Bosons with three-body repulsion on the honeycomb lattice at filling 2

Each site of the infinite honeycomb lattice holds any number of bosons, n = b†b. A site has 3 neighbours.
H = −Σ_⟨ij⟩ K_ij + Σ u_i, with K_ij = b_i†b_j + h.c. and u = (8/3)n(n − 1)(n − 2).
Bound e, the lowest energy per site at mean density ⟨n⟩ = 2.

Bounds and percentage ranges are rounded outwards (lower ends down, upper ends up). Gaps and other percentages come from the printed numbers.

Anderson's bound writes H as a sum of overlapping cluster Hamiltonians h, each at least its lowest level. A chemical potential handles the density: replacing u by v = u − 2n shifts e by −4. Each h conserves N = Σ n, so small N can be diagonalized (levels at or near the minimum are rounded down, to certified floors). For the tail of large N, h is bounded by a sum of one-site floors, since ±K_ij ≤ n_i + n_j.
A bond has h = −K₁₂ + (1/3)(v₁ + v₂). On |2, 2⟩, |3, 1⟩, |4, 0⟩ (symmetrized) it is [−8/3, −2√3, 0; −2√3, 8/3, −2; 0, −2, 56/3]. For N = 0…4 the lowest levels are 0, −1.667, −3.333, −4.389, −4.406. For whole n the floor is (8/9)n³ − (8/3)n² + (1/9)n ≥ 3n − 28/3 on each end, so h ≥ 3N − 56/3, which is at least −3.6667 from N = 5 on. So e ≥ 4 + 3/2 × (−4.406) ≥ −2.609.

For the star of bonds around a site, let h be 0.67u − 4.39n at the centre, plus the mean of 0.33u − 0.85n − 1.5K over its 3 neighbours. For N = 0…11 the lowest levels are 0, −4.565, −9.13, −9.988, −10.753, −11.394, −11.896, −12.211, −12.2131, −11.476, −10.143, −8.169. For whole n the floor is (134/75)n³ − 5.36n² − (139/60)n ≥ 5n − 21.95 on the centre and (22/75)n³ − 0.88n² − (59/300)n ≥ 5n − 1207/75 on each of 3 tips, so h ≥ 5N − 70.23, which is at least −10.23 from N = 12 on. The stars add up to H with u replaced by u − 5.24n, so e ≥ 10.48 − 12.2131 ≥ −1.734.

Trial states bound e from above. The best Gutzwiller product of one-site states that was found has probabilities P(0), P(1), … ≈ 0.004, 0.128, 0.733, 0.133, 0.002, <0.001, … with |⟨b⟩| = 1.03. From its unrounded amplitudes, on-site energy 2.235 and hopping −3.165 give e ≤ −0.930. Products of clusters of 2 sites, holding 1/3 of the bonds, give −1.024. Those of 4 sites, holding 1/2 of the bonds, give −1.078.

In the table, a cluster's bonds first have equal weights within a class, each with its share of its ends. Then each u, n and bond gets its own weight. The chemical potential is optimized for every entry. Sectors up to the listed N are certified one by one, on symmetric states, which hold the lowest level by Perron–Frobenius. A double star is a bond and every bond that touches it. Gaps from the reweighted bounds to −1.078 are relative to T = 3.19, the size of the hopping energy in the cluster product.
clusters | sites | N ≤ | states in the largest sector | e ≥ (equal) | e ≥ (reweighted) | gap | seconds
bonds | 2 | 24 | 13 | −2.609 | −2.609 | 48% | 0.06
stars | 4 | 12 | 102 | −1.798 | −1.734 | 21% | 0.2
double stars | 6 | 17 | 4158 | −1.661 | −1.558 | 15% | 2
hexagons | 6 | 17 | 2277 | −1.699 | −1.699 | 19% | 0.4

Once averaged over the lattice's symmetries, a state has the same ⟨n⟩, ⟨u⟩ and ⟨K⟩ throughout each class, and reweighting exploits that. The optimum of the equally weighted double stars has these uncertified averages:
part | averages | its best share of the class's u or K
α: 2 sites of degree 3 | ⟨n⟩ = 2.00, ⟨u⟩ = 1.91 | 0.79
β: 4 sites of degree 1 | ⟨n⟩ = 2.00, ⟨u⟩ = 1.33 | 0.21
1 bond α–α | ⟨K⟩ = 1.92 | 0.36
4 bonds α–β | ⟨K⟩ = 2.30 | 0.64
After reweighting, ⟨u⟩ = 1.81 on sites and ⟨K⟩ = 2.25 on bonds. Leaving the weights of n, of u or of the bonds unoptimized gives −1.597, −1.642 or −1.618. With all weights free, also making equivalent sites agree on every P(n) up to n = 5 gives −1.557. At the reweighted optimum (−1.558) the 6-site cluster has N = 12, and P(n) ≈ 0.002, 0.106, 0.782, 0.109, 0.001, <0.001, … on a site of degree 3, against 0.003, 0.122, 0.747, 0.126, 0.002, <0.001, … in the cluster product. Thus −1.557 ≤ e ≤ −1.078, and the Gutzwiller bound is too high by 4.6% to 20% of T.

With the hopping scaled by s, using reweighted double stars:
s | e ≥ | Gutzwiller e ≤ | its largest |⟨b⟩|
1/4 | −0.076 | 0.000 | 0
1/2 | −0.332 | 0.000 | 0
3/4 | −0.822 | −0.255 | 0.84
5/4 | −2.480 | −1.797 | 1.11
3/2 | −3.517 | −2.774 | 1.17
2 | −5.790 | −4.926 | 1.22
As e is concave in s, the true hopping energy at s = 1 is at least (−5.79 + 1.078)/1 = −4.712 and at most (−1.078 + 0.332)/0.5 = −1.492.